Three electrons on a sphere around a monopole

Three electrons move on a continuous sphere of radius R = 8 bohr, pierced evenly by four flux quanta (all Landau levels, no Zeeman term). In units of R and ħ²/mR², and with kinetic momenta π, H = Σ½πᵢ² + ΣV over three pairs, with V = 8/r along the chord r. E is the lowest level with S = 3/2, L = 3.

Bounds are rounded outwards (lower ones down, upper ones up). Gaps come from the printed numbers.

Shells l = 2, 3, 4, 5, … have energies 1, 4, 8, 13, … This symmetry first occurs in the configuration (2)³, and has 1, 2, 3, 2, 1, 5, 1, … multiplets at kinetic energies 3, 6, 9, 10, 12, 13, 15, … So r ≤ 2 gives E ≥ 3 + 3 × 4 = 15.

In Legendre polynomials 1/r = ΣPₖ and r = 4/3 − (4/5)P₁ − (4/21)P₂ − (4/45)P₃ − (4/77)P₄ − … By exchange symmetry and angular momentum J, that state and the first of some other symmetries have these numbers of pairs.
pair | J | ⟨1/r⟩ = ⟨P₀⟩ + ⟨P₁⟩ + … | ⟨r⟩ | S = 3/2, L = 3 | S = 1/2, L = 3 | S = 1/2, L = 4 | S = 3/2, L = 1
(2)², antisymmetric | 1 | 1 − 5/9 + 1/7 + 0 − 1/189 = 110/189 | 520/297 | 3/5 | 6/5 | 0 | 8/5
(2)², antisymmetric | 3 | 1 + 0 − 8/49 − 5/196 − 1/1764 = 715/882 | 2210/1617 | 12/5 | 3/10 | 3/2 | 7/5
(2)², symmetric | 2 | 1 − 1/3 − 3/49 + 2/49 + 1/441 = 286/441 | 2600/1617 | 0 | 3/7 | 5/7 | 0
(2)², symmetric | 4 | 1 + 4/9 + 4/49 + 1/196 + 1/15876 ≈ 1.5312 | 0.96177 | 0 | 15/14 | 11/14 | 0
For S = 3/2, L = 3, first order is 3 + 8 × (0.3492 + 1.9456), so E ≤ 21.359. Bazley's V ≥ Π(ΠV⁻¹Π)⁻¹Π, with Π projecting on this configuration, puts 1/⟨r⟩ for ⟨1/r⟩, giving 3 + 8 × (0.3427 + 1.7560) ≈ 19.790, but the untouched levels start at 6, so only that much is proved.

Projecting V + c on all products under a kinetic cut leaves the others above cut − 3c. For example 1/(V + 10.4) ≈ 0.0586 − 0.0167P₁ − 0.00952P₂ − 0.00613P₃ − … Against Rayleigh–Ritz there, relative to the Coulomb shift 16.7:
cut | multiplets | c | lower | upper | gap | time
10 | 6 | 0 | 10.000 | 19.974 | 60% | 20 ms
16 | 15 | 0 | 16.000 | 19.716 | 22% | 40 ms
24 | 36 | 1.4 | 19.6977 | 19.7019 | 0.025% | 0.12 s
34 | 74 | 4.7 | 19.6989 | 19.7008 | 0.011% | 0.27 s
51 | 157 | 10.4 | 19.69949 | 19.70031 | 0.0049% | 3.4 s
At the last cut c = 0 would give 19.69914. Altogether 19.69949 ≤ E ≤ 19.70031. In the trial state's main configurations, the projected (and trial) state has weight 0.756 (0.755) in (2)³, 0.204 (0.204) in (2)²(3), 0.017 (0.017) in (2)(3)², 0.013 (0.013) in (2)²(4) and 0.005 (0.005) in (2)(3)(4), and its pairs average P₁ ≈ −0.304 (−0.304), P₂ ≈ −0.085 (−0.085) and P₃ ≈ 0.042 (0.042).

The same method encloses those other symmetries' lowest levels.
symmetry | first in | first order | lowest level | against E
S = 1/2, L = 3 | (2)³ | 3 + 8 × (0.6984 + 0.2432 + 0.2779 + 1.6406) ≈ 25.881 | [20.4702, 20.4744] | 0.76989 to 0.77491 above
S = 1/2, L = 4 | (2)³ | 3 + 8 × (1.2160 + 0.4632 + 1.2031) ≈ 26.058 | [20.7591, 20.7624] | 1.05879 to 1.06291 above
S = 3/2, L = 1 | (2)³ | 3 + 8 × (0.9312 + 1.1349) ≈ 19.529 | [18.7551, 18.7562] | 0.94329 to 0.94521 below